One hole at infinite repulsion on a graph of seven sites and eleven bonds

Six electrons, at most one to a site, move with the hopping T for each spin, whose one-particle matrix is also called T. For this Hamiltonian H, enclose the lowest eigenvalue E₀, and compare it with the fully polarized states, for
  (a) T = (2c₁†c₂ + 3c₁†c₃ + 3c₂†c₃ + 2c₂†c₄ + c₃†c₄ + 2c₃†c₅ + c₃†c₆ + c₄†c₆ + 3c₄†c₇ + 2c₅†c₆ + c₆†c₇ + h.c.)
  (b) T = −(c₁†c₂ + c₁†c₃ + c₂†c₃ + c₂†c₄ + c₃†c₄ + c₃†c₅ + c₃†c₆ + c₄†c₆ + c₄†c₇ + c₅†c₆ + c₆†c₇ + h.c.)
  (c) T = (2c₁†c₂ + 2c₁†c₃ + c₂†c₃ + 2c₂†c₄ + c₃†c₄ + 2c₃†c₅ + c₃†c₆ + 2c₄†c₆ + 3c₄†c₇ + 3c₅†c₆ + 2c₆†c₇ + h.c.)
  (d) T = −(2c₁†c₂ + 2c₁†c₃ + 2c₂†c₃ + 2c₂†c₄ + 2c₃†c₄ + 2c₃†c₅ + c₃†c₆ + 2c₄†c₆ + c₄†c₇ + 2c₅†c₆ + c₆†c₇ + h.c.)

Bounds are rounded outwards (lower ones down, upper ones up). Percentages come from the rounded numbers as printed.

(a) Split a state by the hole's site. Each hop maps one part unitarily onto another, so by Cauchy–Schwarz the energy is at least that of one particle whose amplitudes are the parts' norms, with every hopping negative (Nagaoka). For a positive vector, the least ratio of image to vector bounds that matrix from below. The negative hoppings map (10, 12, 14, 9, 6, 6, 5) to (−66, −80, −93, −59, −40, −40, −33), so E₀ ≥ −20/3 ≥ −6.6667.

Among polarized electrons the hole moves with −T. Here −T already has only negative hoppings, so a polarized state is a ground state. The amplitudes (5, 6, 7, 4, 3, 3, 2) go to (−33, −39, −46, −28, −20, −19, −15), and ⟨H⟩ = −980/148 = −245/37 ≤ −6.6216.

Hence −6.6667 ≤ E₀ ≤ −6.6216, a gap of 0.68% of the trial energy's depth below the spectrum's mean (at 0). Numerically (uncertified) E₀ ≈ −6.6313, so the lower bound has 78% of the slack.

(b) The negative hoppings map (8, 11, 16, 14, 9, 14, 8) to (−27, −38, −56, −49, −30, −47, −28), so E₀ ≥ −7/2 = −3.5.

For the hole's amplitudes x in a polarized state, xᵀ(2 − T)x = (1/2)(2x₁ + x₂ + x₃)² + (1/2)(x₃ + 2x₅ + x₆)² + (1/2)(x₄ + x₆ + 2x₇)² + (1/4)(x₃ + x₄ + 2x₆)² + (1/6)(3x₂ + x₃ + 2x₄)² + (1/84)(7x₃ + 5x₄)² + (2/7)x₄², so no polarized state lies below −2.

Pair the electrons instead, in singlets (i,j) = (c†ᵢ↑c†ⱼ↓ + c†ⱼ↑c†ᵢ↓)/√2, and add up one pairing for each site of the hole:
hole | singlets | amplitude a
1 | (2,3)(4,7)(5,6) | 3
2 | (1,3)(4,7)(5,6) | 3
3 | (1,2)(4,7)(5,6) | 5
4 | (1,2)(3,6)(5,7) | −2
5 | (1,2)(3,6)(4,7) | 3
6 | (1,2)(3,5)(4,7) | 4
7 | (1,2)(3,5)(4,6) | 2
A hop moves one end of a singlet, and each loop of 2k sites by which two pairings differ gives their overlap a factor (−½)ᵏ⁻¹. The hops have the overlaps 1 on 1–2, 1–3, 2–3, 3–5, 3–6, 5–6, 6–7; 1/4 on 2–4; −1/2 on 3–4, 4–6, 4–7. So ⟨H⟩ = −2Σ |Tᵢⱼ|·overlap·aᵢaⱼ/Σ aᵢ² = −2(9 + 15 + 15 − 3/2 + 5 + 15 + 20 + 4 + 2 + 12 + 8)/76 = −207/76 ≤ −2.7236, and no ground state is fully polarized.

Hence −3.5 ≤ E₀ ≤ −2.7236, a gap of 29% of the trial energy's depth below the spectrum's mean (at 0). Numerically E₀ ≈ −2.9234, so the lower bound has 74% of the slack.

(c) The negative hoppings map (11, 14, 19, 24, 18, 25, 19) to (−66, −89, −121, −154, −113, −159, −122), so E₀ ≥ −122/19 ≥ −6.4211.

Here −T already has only negative hoppings, so a polarized state is a ground state. The amplitudes (4, 5, 7, 9, 6, 9, 7) go to (−24, −33, −43, −56, −41, −57, −45), and ⟨H⟩ = −2140/337 ≤ −6.3501.

Hence −6.4211 ≤ E₀ ≤ −6.3501, a gap of 1.1% of the trial energy's depth below the spectrum's mean (at 0). Numerically E₀ ≈ −6.3566, so the lower bound has 91% of the slack.

(d) The negative hoppings map (14, 19, 24, 20, 13, 16, 6) to (−86, −116, −148, −124, −80, −96, −36), so E₀ ≥ −31/5 = −6.2.

For the hole's amplitudes x in a polarized state, xᵀ(4 − T)x = (2x₁ + x₂ + x₃)² + (x₃ + 2x₅ + x₆)² + (1/2)(x₂ + 2x₃ + 2x₄)² + (1/10)(5x₂ + 2x₄)² + (1/3)(2x₄ + 3x₆ + x₇)² + (1/60)(4x₄ + 5x₇)² + (13/4)x₇², so no polarized state lies below −4.

Pair the electrons instead:
hole | singlets | amplitude a
1 | (2,3)(4,7)(5,6) | 5
2 | (1,3)(4,7)(5,6) | 5
3 | (1,2)(4,7)(5,6) | 7
4 | (1,7)(2,3)(5,6) | −2
5 | (1,2)(3,6)(4,7) | 4
6 | (1,2)(3,5)(4,7) | 3
7 | (1,2)(3,5)(4,6) | 0
The hops have the overlaps 1 on 1–2, 1–3, 2–3, 3–5, 3–6, 5–6, 6–7; −1/2 on 2–4, 3–4; 1/4 on 4–6, 4–7. So ⟨H⟩ = −2(50 + 70 + 70 + 10 + 14 + 56 + 21 − 3 + 24)/128 = −39/8 = −4.875, and no ground state is fully polarized.

Hence −6.2 ≤ E₀ ≤ −4.875, a gap of 27% of the trial energy's depth below the spectrum's mean (at 0). Numerically E₀ ≈ −5.2633, so the lower bound has 71% of the slack.